Quantum energy of scalar vibrations on the martini lattice with two types of bond at T = 1/10

The infinite martini lattice has sites A, B, C and D in each cell (r₁,r₂). With a bare letter meaning cell 0, the bonds of type 1 are the translates of A–B, A–C, A–D(0,−1), B–C and B–D(−1,0); those of type 2 are the translates of C–D. Each site has one displacement u, with mass 1. Bonds have energy ½κ(u − u′)², with κ = 2 on type 1 and 1 on type 2. With ħ and Boltzmann's constant 1, bound W, the excess of the quantum over the classical mean energy per mode.

Bounds are rounded outwards (lower ones down, upper ones up), and the gaps between them come from the printed numbers. The factor by which the site weights grow is rounded up to a multiple of 1/2.

W is the mean of g = T(y coth y − 1), y = 5√x, over the eigenvalues x = ω² of D, the matrix of force constants. As a sum of 2Tx/(x + ν²) over Matsubara frequencies ν, g(x) has derivatives of alternating sign. The absolute entries of D map the site weights (4, 4, 3, 3) to (44, 44, 34, 34), at most 23/2 times as much, so x ≤ 23/2.

Summing the squares in a row of Dᵏ gives the diagonal of D²ᵏ.
At A and B, D²: 6² + 3×2² = 48; D⁴: 48² + 22² + 20² + 18² + 2×4² + 2×2² = 3552; D⁶: 408² + 216² + 188² + 148² + 68² + 60² + 32² + 28² + 3×8² + 5×4² = 280672; D⁸: 3552² + 2064² + 1768² + 1208² + 872² + 696² + 392² + 304² + 2×168² + 160² + 5×80² + 3×16² + 9×8² = 23068160.
At C, D²: 5² + 2×2² + 1² = 34; D⁴: 34² + 2×18² + 10² + 2×4² + 2×2² = 1944; D⁶: 252² + 2×148² + 92² + 2×56² + 2×32² + 2×8² + 6×4² = 124320; D⁸: 1944² + 2×1208² + 840² + 2×596² + 2×392² + 2×160² + 2×80² + 4×76² + 4×16² + 6×8² + 2×4² = 8509568.
At D, D²: 5² + 2×2² + 1² = 34; D⁴: 34² + 2×22² + 10² + 4×4² + 2×2² = 2296; D⁶: 268² + 2×216² + 92² + 2×60² + 2×56² + 2×28² + 2×8² + 4×4² = 188832; D⁸: 2296² + 2×2064² + 840² + 2×696² + 2×596² + 2×304² + 2×160² + 4×76² + 2×16² + 8×8² + 2×4² = 16436864.

For k = 0, 1, …, the moments mₖ = ⟨xᵏ⟩ begin 1, 11/2, 41, 334, 2836, 24688, 218624, 1961024. The means of (23/2 − x)xᵏ begin 6, 89/4, 275/2, 1005, 7926, 65288.

A Gauss, Radau or Lobatto rule replaces the spectrum by a few weighted nodes with the same moments up to order K, fixing none, one or both ends of x's range as nodes. The others are the roots of a polynomial that is orthogonal under the weight which vanishes at those ends. The rule integrates a Hermite interpolant of g, whose remainder has one sign, so rules with a node at 0 give lower bounds and the others upper bounds.
K = 1: Lobatto gives (12/23) g(0) + (11/23) g(23/2), so W ≥ 0.763.
   Gauss gives g(11/2), so W ≤ 1.073.
K = 2: Radau gives (43/164) g(0) + (121/164) g(82/11), so W ≥ 0.933.
   Radau gives (144/187) g(89/24) + (43/187) g(23/2) ≈ 0.6644 + 0.3669, so W ≤ 1.032.
K = 3: Lobatto gives 0.2087 g(0) + 0.6767 g(550/89) + 0.1146 g(23/2) ≈ 0 + 0.773 + 0.183, so W ≥ 0.956.
   Gauss, from the roots of 43x² − 434x + 624, gives 0.4315 g(1.737) + 0.568504 g(8.35644) ≈ 0.2412 + 0.7649, so W ≤ 1.007.
K = 4: Radau, from the roots of 39x² − 476x + 1180, gives (161/1180) g(0) + 0.3883 g(3.460) + 0.4753 g(8.745) ≈ 0 + 0.322 + 0.655, so W ≥ 0.977.
   Radau, from the roots of 5279x² − 47530x + 55280, gives 0.37131 g(1.3722) + 0.5789 g(7.631) + 0.04982 g(23/2) ≈ 0.1804 + 0.7417 + 0.0795, so W ≤ 1.002.
K = 5: Lobatto, from the roots of 3455x² − 38166x + 79800, gives 0.11406 g(0) + 0.34645 g(2.801) + 0.51454 g(8.245) + 0.024949 g(23/2) ≈ 0 + 0.255 + 0.687 + 0.040, so W ≥ 0.982.
   Gauss, from the roots of 322x³ − 4897x² + 19502x − 14032, gives 0.280085 g(0.9186) + 0.333870 g(5.245) + 0.386045 g(9.0443) ≈ 0.10623 + 0.34893 + 0.54189, so W ≤ 0.998.
K = 6: Radau, from the roots of 877x³ − 15166x² + 75433x − 93542, gives 0.08070 g(0) + 0.2745 g(1.862) + 0.31786 g(6.2153) + 0.32698 g(9.2156) ≈ 0 + 0.1598 + 0.3644 + 0.4636, so W ≥ 0.9878.
   Radau, from the roots of 418676x³ − 5872243x² + 20900306x − 13061296, gives 0.25145 g(0.79069) + 0.29823 g(4.5351) + 0.43927 g(8.6999) + 0.01105 g(23/2) ≈ 0.08668 + 0.28773 + 0.60390 + 0.01763, so W ≤ 0.9960.

Gaps are relative to the last row's midpoint, W ≈ 0.994, and some odd K are skipped.
K | W ≥ | W ≤ | gap/W
6 | 0.9878 | 0.9960 | 0.82%
7 | 0.9897 | 0.9950 | 0.53%
8 | 0.9922 | 0.9947 | 0.25%
10 | 0.9928 | 0.9940 | 0.12%
12 | 0.99321 | 0.99370 | 0.049%
14 | 0.99342 | 0.99361 | 0.019%
16 | 0.993466 | 0.993552 | 0.0087%
18 | 0.993490 | 0.993528 | 0.0038%
20 | 0.993504 | 0.993520 | 0.0016%
These rules and 20 exact moments took 0.2 s. The Wigner–Kirkwood series begins 55/12 − 1025/18 + 208750/189 − 4431250/189 ≈ −22394, with growing terms. Over a range of T, K = 8 gives:
T | W ≥ | W ≤
2/5 | 0.726956 | 0.726960
1/5 | 0.89758 | 0.89796
1/10 | 0.9922 | 0.9947
1/20 | 1.0402 | 1.0447
1/40 | 1.0642 | 1.0697

Taking diagonal elements on C alone, with moments 1, 5, 34, 252, 1944, 15392, …, bounds its kinetic energy per coordinate: 0.5209684 ≤ ⟨p²/2m⟩ ≤ 0.5209756, where classically it is 1/20.